Closed walks for free fermions on two tetrahedra that share an edge

Each site has one fermion mode, and the number of particles is free. Enclose the lowest eigenvalue E₀ of
  (a) H = (c₁†c₂ + c₁†c₃ + c₁†c₄ + c₂†c₃ + c₂†c₄ − c₃†c₄ + c₃†c₅ + c₃†c₆ + c₄†c₅ + c₄†c₆ + c₅†c₆ + h.c.) + c₁†c₁ + c₂†c₂ − c₃†c₃ − c₄†c₄ + c₅†c₅ + c₆†c₆
  (b) H = (−3c₁†c₂ − c₁†c₃ − c₁†c₄ − c₂†c₃ − c₂†c₄ − 3c₃†c₄ − c₃†c₅ − c₃†c₆ − c₄†c₅ − c₄†c₆ − 3c₅†c₆ + h.c.)
  (c) H = (−c₁†c₂ − c₁†c₃ − c₁†c₄ − c₂†c₃ − c₂†c₄ − c₃†c₄ − c₃†c₅ − c₃†c₆ − c₄†c₅ − c₄†c₆ − c₅†c₆ + h.c.) + 2c₁†c₁ + 2c₂†c₂ + c₃†c₃ + c₄†c₄ + 2c₅†c₅ + 2c₆†c₆
  (d) H = (−2c₁†c₂ − c₁†c₃ − c₁†c₄ − c₂†c₃ − c₂†c₄ + c₃†c₄ − c₃†c₅ − c₃†c₆ − c₄†c₅ − c₄†c₆ − 2c₅†c₆ + h.c.) + c₁†c₁ + c₂†c₂ − c₃†c₃ − c₄†c₄ + c₅†c₅ + c₆†c₆

Bounds, including intermediate ones, are rounded outwards (lower ones down, upper ones up). Percentages come from the rounded numbers as printed.

(a) Let T be the one-particle matrix. Filling its negative levels gives E₀ = (tr T − S)/2, with S = tr |T|. S is bounded through the traces of powers of T, which are sums over closed walks. Here tr T = 2. Applied to each site's unit vector, T, T² and T³ give
  site 1 (and 2, 5, 6, in another order): (1, 1, 1, 1, 0, 0), (4, 4, 0, 0, 2, 2), (8, 8, 12, 12, 4, 4)
  site 3 (and 4): (1, 1, −1, −1, 1, 1), (0, 0, 6, 6, 0, 0), (12, 12, −12, −12, 12, 12)
Their squared norms add up to tr T² = 4·4 + 2·6 = 28, tr T⁴ = 4·40 + 2·72 = 304 and tr T⁶ = 4·448 + 2·864 = 3520. By Hölder's inequality, √((tr T²)³/tr T⁴) ≤ S ≤ √(n tr T²) for n sites. That is √(28³/304) ≤ S ≤ √(6·28), or 8.4976 ≤ S ≤ 12.9615.

By the rows' sums of absolute values, every level has a size x between 0 and 6. Sum over the levels a polynomial that is nonnegative there, and whose only odd power is x:
  (x − 2)²(6 − x)(x + 10) = −x⁴ + 72x² − 256x + 240, so S ≤ (−304 + 72·28 + 240·6)/256 = 197/16 = 12.3125
  (x² − 4x + 2)²(x² + 8x + 18) = x⁶ − 26x⁴ + 236x² − 256x + 72, so S ≤ (3520 − 26·304 + 236·28 + 72·6)/256 = 83/8 = 10.375
  x(x − 3)²(6 − x)(2x² + 24x + 81) = −2x⁶ + 117x⁴ − 2349x² + 4374x, so S ≥ (2·3520 − 117·304 + 2349·28)/4374 ≥ 8.5148
Finally, E₀ = (2 − S)/2.

Hence −4.1875 ≤ E₀ ≤ −3.2574, a gap of 22% of the upper bound's depth below the spectrum's mean (at 1). Numerically (uncertified) E₀ ≈ −3.4641, so the lower bound has 78% of the slack.

(b) Here tr T = 0. Applied to each site's unit vector, T, T² and T³ give
  site 1 (and 2, 5, 6): (0, −3, −1, −1, 0, 0), (11, 2, 6, 6, 2, 2), (−18, −45, −35, −35, −18, −18)
  site 3 (and 4): (−1, −1, 0, −3, −1, −1), (6, 6, 13, 4, 6, 6), (−35, −35, −36, −63, −35, −35)
So tr T² = 4·11 + 2·13 = 70, tr T⁴ = 4·205 + 2·329 = 1478 and tr T⁶ = 4·5447 + 2·10165 = 42118. By Hölder's inequality, √(70³/1478) ≤ S ≤ √(6·70), or 15.2338 ≤ S ≤ 20.4940.

Now x ≤ 7:
  (x − 3)²(7 − x)(x + 13) = −x⁴ + 118x² − 600x + 819, so S ≤ (−1478 + 118·70 + 819·6)/600 = 1462/75 ≤ 19.4934
  (x² − 8x + 14)²(x² + 16x + 78) = x⁶ − 86x⁴ + 3788x² − 14336x + 15288, so S ≤ (42118 − 86·1478 + 3788·70 + 15288·6)/14336 ≤ 18.9661
Finally, E₀ = −S/2.

Hence −9.4831 ≤ E₀ ≤ −7.6169, a gap of 25% of the upper bound's depth below the spectrum's mean (at 0). Numerically E₀ ≈ −9.0000, so the upper bound has 74% of the slack.

(c) Here tr T = 10. Applied to each site's unit vector, T, T² and T³ give
  site 1 (and 2, 5, 6): (2, −1, −1, −1, 0, 0), (7, −2, −1, −1, 2, 2), (18, −9, −9, −9, 4, 4)
  site 3 (and 4): (−1, −1, 1, −1, −1, −1), (−1, −1, 6, 2, −1, −1), (−9, −9, 8, 0, −9, −9)
So tr T² = 4·7 + 2·6 = 40, tr T⁴ = 4·63 + 2·44 = 340 and tr T⁶ = 4·599 + 2·388 = 3172. By Hölder's inequality, √(40³/340) ≤ S ≤ √(6·40), or 13.7198 ≤ S ≤ 15.4920.

Now x ≤ 6:
  (2x − 5)²(6 − x)(x + 11) = −4x⁴ + 339x² − 1445x + 1650, so S ≤ (−4·340 + 339·40 + 1650·6)/1445 = 260/17 ≤ 15.2942
  (x² − 5x + 6)²(x² + 10x + 31) = x⁶ − 32x⁴ + 583x² − 1500x + 1116, so S ≤ (3172 − 32·340 + 583·40 + 1116·6)/1500 = 14.872
  x(x − 3)²(6 − x)(2x² + 24x + 81) = −2x⁶ + 117x⁴ − 2349x² + 4374x, so S ≥ (2·3172 − 117·340 + 2349·40)/4374 ≥ 13.8372
Finally, E₀ = (10 − S)/2.

Hence −2.436 ≤ E₀ ≤ −1.9186, a gap of 7.5% of the upper bound's depth below the spectrum's mean (at 5). Numerically E₀ ≈ −2.3723, so the upper bound has 88% of the slack.

(d) Here tr T = 2. Applied to each site's unit vector, T, T² and T³ give
  site 1 (and 2, 5, 6): (1, −2, −1, −1, 0, 0), (7, −2, 1, 1, 2, 2), (9, −18, −9, −9, −4, −4)
  site 3 (and 4): (−1, −1, −1, 1, −1, −1), (1, 1, 6, 2, 1, 1), (−9, −9, −8, 0, −9, −9)
So tr T² = 4·7 + 2·6 = 40, tr T⁴ = 4·63 + 2·44 = 340 and tr T⁶ = 4·599 + 2·388 = 3172. By Hölder's inequality, √(40³/340) ≤ S ≤ √(6·40), or 13.7198 ≤ S ≤ 15.4920.

Now x ≤ 6:
  (2x − 5)²(6 − x)(x + 11) = −4x⁴ + 339x² − 1445x + 1650, so S ≤ (−4·340 + 339·40 + 1650·6)/1445 = 260/17 ≤ 15.2942
  (x² − 5x + 6)²(x² + 10x + 31) = x⁶ − 32x⁴ + 583x² − 1500x + 1116, so S ≤ (3172 − 32·340 + 583·40 + 1116·6)/1500 = 14.872
  x(x − 3)²(6 − x)(2x² + 24x + 81) = −2x⁶ + 117x⁴ − 2349x² + 4374x, so S ≥ (2·3172 − 117·340 + 2349·40)/4374 ≥ 13.8372
Finally, E₀ = (2 − S)/2.

Hence −6.436 ≤ E₀ ≤ −5.9186, a gap of 7.5% of the upper bound's depth below the spectrum's mean (at 1). Numerically E₀ ≈ −6.3723, so the upper bound has 88% of the slack.